A one-dimensional cluster A₅B with contact forces

The real line holds five bosons A of mass 9 and one particle B of mass 4. H = Σpᵢ²/2mᵢ + Σgᵢⱼδ(xᵢ − xⱼ) over 15 pairs (ħ = 1), where g(AA) = −1 and g(AB) = −2. Is A₅B stable, and where is the bottom E of its spectrum?

Decimal bounds, including those on the margin of stability, are rounded outwards (lower ones down, upper ones up). Percentages come from the printed bounds.

A pair of reduced mass μ has the cusp exp(−κ|x|), with κ = −μg: κ(AA) = 1 × 9/2 = 9/2 and κ(AB) = 2 × 36/13 = 72/13. So A₂ is bound at −½ × 9/2 × 1 = −9/4 and AB is bound at −½ × 72/13 × 2 = −72/13.

Hall–Post: the internal kinetic energy is the sum of the pairs' relative ones with weights (mᵢ + mⱼ)/49, and each weight divides that pair's energy. That gives E ≥ −10 × (9/4)/(18/49) − 5 × (72/13)/(13/49) = −111965/676 ≥ −165.6287.

Barta: E is at least the least Hψ/ψ of any positive ψ. The product ψ of the 15 cusps cancels every δ, and decays in each gap at the rate a = Σκ of the pairs spanning it. With vᵢ = −∂ᵢ ln ψ/mᵢ, the three orderings up to reflection have
ordering | a | v | Hψ/ψ = −Σ½mv² | probability
AAAAAB | 306/13, 495/13, 567/13, 522/13, 360/13 | −34/13, −21/13, −8/13, 5/13, 18/13, 90/13 | −5202/169 − 3969/338 − 288/169 − 225/338 − 1458/169 − 16200/169 = −25245/169 | 187/639
AAAABA | 306/13, 495/13, 567/13, 522/13, 306/13 | −34/13, −21/13, −8/13, 5/13, 54/13, 34/13 | −5202/169 − 3969/338 − 288/169 − 225/338 − 5832/169 − 5202/169 = −18621/169 | 220/639
AAABAA | 306/13, 495/13, 567/13, 495/13, 306/13 | −34/13, −21/13, −8/13, 18/13, 21/13, 34/13 | −5202/169 − 3969/338 − 288/169 − 648/169 − 3969/338 − 5202/169 = −15309/169 | 232/639
The least value, in AAAAAB, proves E ≥ −25245/169 ≥ −149.3787. The probabilities go as 1/Πa, and averaging gives E ≤ −1489/13 ≤ −114.5384.

The v need not be a gradient. Squaring ∂ᵢ + mᵢvᵢ proves E ≥ −max Σ½mv² whenever the separation speeds of two neighbours, before and after their exchange, add up to at least −2g: 2 for AA and 4 for AB. The optimum rounds to this, with v reversed and negated in mirror images.
ordering | v | Σ½mv²
AAAAAB | −2.51, −1.51, −0.51, 0.49, 1.49, 5.76 | 117.20745
AAAABA | −2.68, −1.68, −0.68, 0.32, 3.45, 3.18 | 116.874
AAABAA | −2.85, −1.85, −0.85, 1.15, 2.02, 3.02 | 117.25235
In AAAAAB, for instance, AA has 2 × 1 = 2 and AB has 4.27 − 0.27 = 4 with AAAABA. Hence E ≥ −117.25235.

For an upper bound, let the rate in a gap depend freely on the two groups that it separates: a = 25.2 for A–A₄B, 23.9 for B–A₅, 40.1 for A₂–A₃B, 39.5 for AB–A₄ and 44.9 for A₃–A₂B.
ordering | probability | v | Σ½mv² | contacts Σga
AAAAAB | 0.3469 | −2.8, −149/90, −8/15, 0.6, 26/15, 5.975 | 135.4 | −25.2 − 40.1 − 44.9 − 39.5 − 47.8 = −197.5
AAAABA | 0.3290 | −2.8, −149/90, −8/15, 0.6, 3.575, 2.8 | 111.4 | −25.2 − 40.1 − 44.9 − 79 − 50.4 = −239.6
AAABAA | 0.3241 | −2.8, −149/90, −8/15, 1.2, 149/90, 2.8 | 99.39 | −25.2 − 40.1 − 89.8 − 80.2 − 25.2 = −260.5
The unrounded entries give E ≤ −115.9385, and sums of 3, 8 and 24 such functions, which lack in–out correlation between identical particles, give −115.9774, −116.0460 and −116.0887 (0.96 s).

Against E ≤ −116.0887, relative gaps are 43% for Hall–Post, 29% for Barta and 0.88% for the unrounded v, whose bound is −117.1159 (10 ms). Uncertified, the optimum's multipliers (and the trial state) give probability 0.391 (0.352) to AAAAAB, 0.314 (0.328) to AAAABA and 0.295 (0.320) to AAABAA, while ⟨δ⟩ is 11.54 (11.73) for AA and 11.88 (11.50) for AB.

The same bound on the fragments gives thresholds of at least −71.4440 for A + A₄B, −45 for B + A₅, at least −41.3605 for A₂ + A₃B, −729/26 for AB + A₄ and at least −26.8796 for A₃ + A₂B. So A₅B is stable, by at least 44.6447, or about 38% of |E|.